When does a Dirac level dive? Critical couplings of the softened Coulomb field tanh(r)/r in two dimensions

In the continuum in two dimensions (ħ = c = 1, unit mass), the radial Dirac equations are G′ + κG/r = (1 + E − V)F and F′ − κF/r = (1 − E + V)G. Here V = −ζf, with f = tanh(r)/r. For κ = −1/2, 1/2 and −3/2, bound the ζ at which the lowest level reaches the lower continuum, E = −1. Errors are relative to that ζ.

Bounds are rounded outwards (lower ones down, upper ones up). Errors come from the printed numbers.

At E = −1, eliminating F leaves the form ∫[(G′ + κG/r)²/(ζf) + (2 − ζf)G²] dr, which is positive until the level dives. Completing the square with any y(r) gives ζ ≥ inf L, where L = (2 + y′ − 2κy/r)/((1 + y²)f). Setting the form to zero for a trial G, with averages in G², gives ζ ≤ (1 + √(1 + PK))/P, with P = ⟨f⟩ and K = ⟨(G′/G + κ/r)²/f⟩. From a simple start, and with coefficients from convex optimization, each step adds the term that does best and can be rounded and proved in interval arithmetic, with near ties going to the shorter formula. A few of the others, picked by rank, are compared with it, using unrounded and uncertified optima. The tables give L at a few radii, the lower bound's error, and the time to round and prove it. Errors are measured from the middle of a validated node count's interval.

Take κ = −1/2.
1. With y = 0.4, L = (2 + 0.4/r)/(1.16f) ≥ 2.56, tightest at r ≈ 0.65.
2. Adding r/√(4 + r²) removes 91% of the error. That gain would be 99% as large with ln(1 + 0.5r) and 31% with r/(1 + r²). The constant drops out. With y = 1.1r/√(4 + r²), y′ + y/r = 1.1(8 + r²)/(4 + r²)^(3/2) and L ≥ 3.046, tightest at r ≈ 0.86.
3. Adding r/(4 + r²) removes 90% of the error. That gain would be 63% as large with r/√(1 + r²) and 3.2% with r/√(0.0025 + r²). With y = 1.8r/√(4 + r²) − 1.417r/(4 + r²), y′ + y/r = 1.8(8 + r²)/(4 + r²)^(3/2) − 11.336/(4 + r²)² and L ≥ 3.0915, tightest at r ≈ 0 and 1.2.
4. Adding r/√(1 + r²) removes 57% of the error. That gain would be 93% as large with r/(1 + r²) and 27% with r e^(−5r). With y = 1.9r/√(4 + r²) − 1.8r/(4 + r²) + 0.0483r/√(1 + r²), y′ + y/r = 1.9(8 + r²)/(4 + r²)^(3/2) − 14.4/(4 + r²)² + 0.0483(2 + r²)/(1 + r²)^(3/2) and L ≥ 3.0945, tightest at r ≈ 0.53 and 1.5.
A node count gives 3.09674 < ζ < 3.09675.
step | L(0.09) | L(0.35) | L(0.74) | L(1.3) | L(2) | error | time
1 | 5.57 | 2.82 | 2.58 | 3.00 | 3.93 | 17% | 10 ms
2 | 3.099 | 3.081 | 3.049 | 3.091 | 3.339 | 1.6% | 50 ms
3 | 3.0916 | 3.0928 | 3.0934 | 3.0920 | 3.1253 | 0.17% | 0.1 s
4 | 3.0964 | 3.0950 | 3.0950 | 3.0950 | 3.1036 | 0.072% | 0.1 s
G = √r e^(−1.1r) has P ≈ 0.796237 and K = ⟨1.1²/f⟩ ≈ 1.62536, so ζ ≤ 3.159 (2.0%). G = √r e^(−0.57r²) has P ≈ 0.815105 and K = ⟨(1.14r)²/f⟩ ≈ 1.71738, so ζ ≤ 3.128 (1.0%).

Take κ = 1/2.
1. With y = −0.4, L = (2 + 0.4/r)/(1.16f) ≥ 2.56, tightest at r ≈ 0.65.
2. Adding 1/√r removes 93% of the error. That gain would be 95% as large with r/(0.5 + r). With y = 1.5 − 1.648/√r, y′ − y/r = −1.5/r + 2.472/r^(3/2) and L ≥ 3.781, tightest at r ≈ 0.32 and 1.3.
3. Adding e^(−2r) removes 66% of the error. That gain would be 94% as large with r/(0.2 + r). With y = 2.1 − 2.43/√r + 1.38e^(−2r), y′ − y/r = −2.1/r + 3.645/r^(3/2) − 1.38(1/r + 2)e^(−2r) and L ≥ 3.839, tightest at r ≈ 0.19 and 1.1.
A node count gives 3.86850 < ζ < 3.86851.
step | L(0.1) | L(0.45) | L(0.92) | L(1.6) | L(3) | error | time
1 | 5.19 | 2.66 | 2.66 | 3.37 | 5.54 | 34% | 7 ms
2 | 4.426 | 3.818 | 3.836 | 3.817 | 4.579 | 2.3% | 80 ms
3 | 3.981 | 3.902 | 3.843 | 3.851 | 4.032 | 0.76% | 0.1 s
G = r^(3/2) e^(−1.6r) has P ≈ 0.698247 and K = ⟨(2/r − 1.6)²/f⟩ ≈ 2.83225, so ζ ≤ 3.904 (0.92%). G = r² e^(−2.1r) has P ≈ 0.711229 and K = ⟨(2.5/r − 2.1)²/f⟩ ≈ 2.92391, so ζ ≤ 3.8734 (0.13%).

Take κ = −3/2.
1. With y = 0.5, L = (2 + 1.5/r)/(1.25f) ≥ 3.67, tightest at r ≈ 0.98.
2. Adding r/(25 + r²) removes 99% of the error. That gain would be 92% as large with 1/(5 + r). With y = 0.007 + 13.264r/(25 + r²), y′ + 3y/r = 0.021/r + 26.528(50 + r²)/(25 + r²)² and L ≥ 4.1648, tightest at r ≈ 0.70 and 1.8.
3. Adding 1/(5 + r) removes 35% of the error. That gain would be 98% as large with ln(1 + 0.5r). With y = 0.4 + 11.7r/(25 + r²) − 1.998/(5 + r), y′ + 3y/r = 1.2/r + 23.4(50 + r²)/(25 + r²)² − 1.998(15 + 2r)/(r(5 + r)²) and L ≥ 4.1664, tightest at r ≈ 0.77 and 1.7.
A node count gives 4.16941 < ζ < 4.16942.
step | L(0.3) | L(0.65) | L(1.1) | L(1.7) | L(3) | error | time
1 | 5.77 | 3.92 | 3.70 | 4.19 | 6.03 | 12% | 10 ms
2 | 4.1906 | 4.1650 | 4.1677 | 4.1653 | 4.2465 | 0.11% | 70 ms
3 | 4.1766 | 4.1668 | 4.1674 | 4.1665 | 4.2432 | 0.072% | 0.2 s
G = r^(3/2) e^(−1.6r) has P ≈ 0.698247 and K = ⟨1.6²/f⟩ ≈ 3.93243, so ζ ≤ 4.204 (0.83%). G = r² e^(−2.1r) has P ≈ 0.7112293 and K = ⟨(0.5/r − 2.1)²/f⟩ ≈ 4.040868, so ζ ≤ 4.1734 (0.096%).

The local and trial bounds alone prove that κ = −1/2 dives before κ = 1/2, and prove that κ = 1/2 dives before κ = −3/2.